Casimir bounds for a Heisenberg magnet in a field on an infinite decorated chain of four sites per cell

Site i has spin sᵢ and spin vector Sᵢ (ħ = 1). H is the sum of h over all shifts of the site numbers by multiples of 4. Enclose the ground-state energy per cell, e₀, for
  (a) h = 3S₁·S₂ + 2S₂·S₃ + S₃·S₄ + S₃·S₆ + 3S₄·S₅ + 2S₄·S₇ − 7(S₁ᶻ + S₂ᶻ + S₃ᶻ + S₄ᶻ), with all spins 1
  (b) h = 2S₁·S₂ + 2S₂·S₃ + S₃·S₄ + S₃·S₆ + S₄·S₅ + S₄·S₇ − 7(S₁ᶻ + S₂ᶻ + S₃ᶻ + S₄ᶻ), with spin 1 on sites 1 and 2; 2 on sites 3 and 4

Bounds are rounded outwards (lower ones down, upper ones up). Percentages come from the rounded numbers as printed.

(a) Giving each term its own lowest eigenvalue, e₀ ≥ −52. Larger blocks can do better, and the addition of angular momenta solves some of them. Translates of a term count as the same term.

Two groups of sites whose spins add up to p and q have, at total spin S, a scalar product of at least [S(S+1) − p(p+1) − q(q+1)]/2. When a block's field μ equals one of its allowed values of S, S(S+1)/2 − μS is least there. Allowing single bonds to take shares of the field, write h as the sum of the left sides in
  2[S₅·S₄ − (S₄ + S₅)ᶻ] ≥ 2[(2 − 2·2)/2 − 1] = −4
  S₅·S₄ − 2(S₄ + S₅)ᶻ ≥ (6 − 2·2)/2 − 4 = −3
  3[S₁·S₂ − (S₁ + S₂)ᶻ] ≥ 3[(2 − 2·2)/2 − 1] = −6
  S₆·S₃ − 2(S₃ + S₆)ᶻ ≥ −3
  2[S₂·S₃ − (S₂ + S₃)ᶻ] ≥ −4
  2[S₇·S₄ − (S₄ + S₇)ᶻ] ≥ −4
  S₃·S₄ − (S₃ + S₄)ᶻ ≥ (2 − 2·2)/2 − 1 = −2
The shared terms add up: 2 + 1 = 3 for S₄·S₅; −2 − 1·2 − 3 = −7 for S₁ᶻ; −2 − 1·2 − 2 − 1 = −7 for S₄ᶻ; −3 − 1·2 − 2 = −7 for S₂ᶻ; −1·2 − 2 − 2 − 1 = −7 for S₃ᶻ. So e₀ ≥ −26. Allowing stars (a site with some of its neighbours) gains nothing.

Allowing bipartite blocks (two groups with every bond between them), write h as the sum of the left sides in
  (S₅ + S₇)·(S₄ + S₆) − 2(S₄ + S₅ + S₆ + S₇)ᶻ ≥ (6 − 2·6)/2 − 4 = −7
  (S₅ + S₇)·(S₄ + S₆) − 3(S₄ + S₅ + S₆ + S₇)ᶻ ≥ (12 − 2·6)/2 − 9 = −9
  (S₃ + S₅)·(S₄ + S₆) − 2(S₃ + S₄ + S₅ + S₆)ᶻ ≥ −7
Here 1 + 1 + 1 = 3 for S₄·S₅, S₁·S₂; 1 + 1 = 2 for S₄·S₇, S₂·S₃; −1·2 − 1·3 − 1·2 = −7 for S₁ᶻ, S₃ᶻ, S₄ᶻ, S₂ᶻ. So e₀ ≥ −23.

For an upper bound, take the state, repeated every four sites, with
  S₅ + S₇ (spin 2) and S₄ + S₆ (spin 2) coupled to spin 2 up, with scalar product −3 and ⟨S₄ᶻ⟩ = ⟨S₅ᶻ⟩ = ⟨S₆ᶻ⟩ = ⟨S₇ᶻ⟩ = 1/2
In a group of sites at its largest spin p, Sᵢ acts as sᵢ/p times the group's spin, and an inner bond gives sᵢsⱼ. The moments follow from a rule: if spins p and q are coupled to total spin S with Sᶻ = S, the first has the mean z component [S(S+1) + p(p+1) − q(q+1)]/(2S + 2). A bond between separate factors of the state gives ⟨Sᵢᶻ⟩⟨Sⱼᶻ⟩. This gives ⟨h⟩ = 3·(−3/4) + 2·(−3/4) + (1/2)·(1/2) + (1/2)·(1/2) + 3·(−3/4) + 2·(−3/4) − 7·2 = −21.

Hence −23 ≤ e₀ ≤ −21, a gap of 9.5% of the trial energy's depth below the spectrum's mean (at 0). A ring of 8 sites gives −22.082 (uncertified).

(b) Term by term, e₀ ≥ −70.

If the spins of two groups of sites add up to p ≥ q, the scalar product of their spin vectors is at least −q(p + 1). Allowing single bonds to take shares of the field, write h as the sum of the left sides in
  S₅·S₄ − 3(S₄ + S₅)ᶻ ≥ (12 − 2 − 6)/2 − 9 = −7
  2[S₁·S₂ − 2(S₁ + S₂)ᶻ] ≥ 2[(6 − 2·2)/2 − 4] = −6
  S₆·S₃ − 2(S₃ + S₆)ᶻ ≥ (6 − 2 − 6)/2 − 4 = −5
  (3/2)S₂·S₃ ≥ −(3/2)·1·3 = −9/2
  (1/2)[S₂·S₃ − 2(S₂ + S₃)ᶻ] ≥ (1/2)[(6 − 2 − 6)/2 − 4] = −5/2
  S₇·S₄ − 2(S₄ + S₇)ᶻ ≥ −7
  S₃·S₄ − 2(S₃ + S₄)ᶻ ≥ −7
Here −1·3 − 2·2 = −7 for S₁ᶻ; −1·3 − 1·2 − 1·2 = −7 for S₄ᶻ; −2·2 − 1·2 − (1/2)·2 = −7 for S₂ᶻ; −1·2 − (1/2)·2 − 1·2 − 1·2 = −7 for S₃ᶻ; 3/2 + 1/2 = 2 for S₂·S₃. So e₀ ≥ −39.

Allowing stars, write h as the sum of the left sides in
  (1/14)[S₅·S₄ − 3(S₄ + S₅)ᶻ] ≥ (1/14)[(12 − 2 − 6)/2 − 9] = −1/2
  (23/14)[S₁·S₂ − 2(S₁ + S₂)ᶻ] ≥ (23/14)[(6 − 2·2)/2 − 4] = −69/14
  (13/28)S₆·(S₃ + S₇) ≥ −(13/28)·1·5 = −65/28
  (5/14)S₆·(S₃ + S₅ + S₇) ≥ −(5/14)·1·6 = −15/7
  (1/4)[S₇·(S₄ + S₆) − 3(S₄ + S₆ + S₇)ᶻ] ≥ (1/4)[(12 − 6 − 12)/2 − 9] = −3
  (1/28)[S₇·(S₄ + S₈) − 4(S₄ + S₇ + S₈)ᶻ] ≥ (1/28)[(20 − 6 − 20)/2 − 16] = −19/28
  (3/4)[S₃·(S₂ + S₄) − 3(S₂ + S₃ + S₄)ᶻ] ≥ (3/4)[(12 − 6 − 12)/2 − 9] = −9
  (5/28)[S₃·(S₂ + S₆) − 2(S₂ + S₃ + S₆)ᶻ] ≥ (5/28)[(6 − 2·6)/2 − 4] = −5/4
  (3/14)[S₄·(S₃ + S₅) − 3(S₃ + S₄ + S₅)ᶻ] ≥ (3/14)[(12 − 6 − 12)/2 − 9] = −18/7
  (5/7)[S₄·(S₅ + S₇) − 4(S₄ + S₅ + S₇)ᶻ] ≥ (5/7)[(20 − 6 − 12)/2 − 16] = −75/7
Here 1/14 + 3/14 + 5/7 = 1 for S₄·S₅; −(1/14)·3 − (23/14)·2 − (3/14)·3 − (5/7)·4 = −7 for S₁ᶻ; −(1/14)·3 − (1/4)·3 − (1/28)·8 − (3/4)·3 − (3/14)·3 − (5/7)·4 = −7 for S₄ᶻ; 23/14 + 5/14 = 2 for S₁·S₂; −(23/14)·2 − (1/4)·3 − (3/4)·3 − (5/28)·4 = −7 for S₂ᶻ; 13/28 + 5/14 + 5/28 = 1 for S₃·S₆; 13/28 + 5/14 + 1/4 + 3/4 + 5/28 = 2 for S₂·S₃; 1/4 + 1/28 + 5/7 = 1 for S₄·S₇; −(1/4)·3 − (1/28)·4 − (3/4)·3 − (5/28)·2 − (3/14)·3 − (5/7)·4 = −7 for S₃ᶻ; 1/28 + 3/4 + 3/14 = 1 for S₃·S₄. So e₀ ≥ −1039/28 ≥ −37.1072.

Allowing bipartite blocks, write h as the sum of the left sides in
  −S₁ᶻ ≥ −1
  S₁·S₂ − 2(S₁ + S₂)ᶻ ≥ −3
  (1/2)[S₃·S₄ − 3(S₃ + S₄)ᶻ] ≥ (1/2)[(12 − 2·6)/2 − 9] = −9/2
  (13/16)S₆·(S₃ + S₇) ≥ −(13/16)·1·5 = −65/16
  (1/16)[S₇·(S₄ + S₈) − 4(S₄ + S₇ + S₈)ᶻ] ≥ (1/16)[(20 − 6 − 20)/2 − 16] = −19/16
  (1/4)[S₃·(S₂ + S₄) − 3(S₂ + S₃ + S₄)ᶻ] ≥ −3
  (7/8)[(S₅ + S₇)·(S₄ + S₆) − 4(S₄ + S₅ + S₆ + S₇)ᶻ] ≥ (7/8)[(20 − 2·12)/2 − 16] = −63/4
  (1/8)[(S₃ + S₅)·(S₄ + S₆) − 4(S₃ + S₄ + S₅ + S₆)ᶻ] ≥ (1/8)[(20 − 2·12)/2 − 16] = −9/4
  (1/16)[(S₃ + S₇)·(S₄ + S₆) − 4(S₃ + S₄ + S₆ + S₇)ᶻ] ≥ (1/16)[(20 − 20 − 12)/2 − 16] = −11/8
Here −1 − 1·2 − (7/8)·4 − (1/8)·4 = −7 for S₁ᶻ; 1 + 7/8 + 1/8 = 2 for S₁·S₂; −1·2 − (1/4)·3 − (7/8)·4 − (1/8)·4 − (1/16)·4 = −7 for S₂ᶻ; 1/2 + 1/16 + 1/4 + 1/8 + 1/16 = 1 for S₃·S₄; −(1/2)·3 − (1/16)·4 − (1/4)·3 − (7/8)·4 − (1/8)·4 − (1/16)·8 = −7 for S₃ᶻ; −(1/2)·3 − (1/16)·8 − (1/4)·3 − (7/8)·4 − (1/8)·4 − (1/16)·4 = −7 for S₄ᶻ; 13/16 + 1/8 + 1/16 = 1 for S₃·S₆; 13/16 + 1/4 + 7/8 + 1/16 = 2 for S₂·S₃; 1/16 + 7/8 + 1/16 = 1 for S₄·S₇; 7/8 + 1/8 = 1 for S₄·S₅. So e₀ ≥ −289/8 = −36.125.

For an upper bound, take coherent spins in a plane that contains the field, with sites 1 to 4 at 330°, 60°, 300°, 30° from the field in every cell. Each bond gives its coupling times sᵢsⱼ times a cosine, and each site its field term with sᵢ times a cosine. Leaving out any zeros, ⟨h⟩ = 4·(−1/2) + 2·(−1/2) + 2·(1/2) − 7·(√3/2) − 7·(1/2) − 14·(1/2) − 14·(√3/2) = −25/2 − 21√3/2 ≤ −30.6865.

Hence −36.125 ≤ e₀ ≤ −30.6865, a gap of 18% of the trial energy's depth below the spectrum's mean (at 0).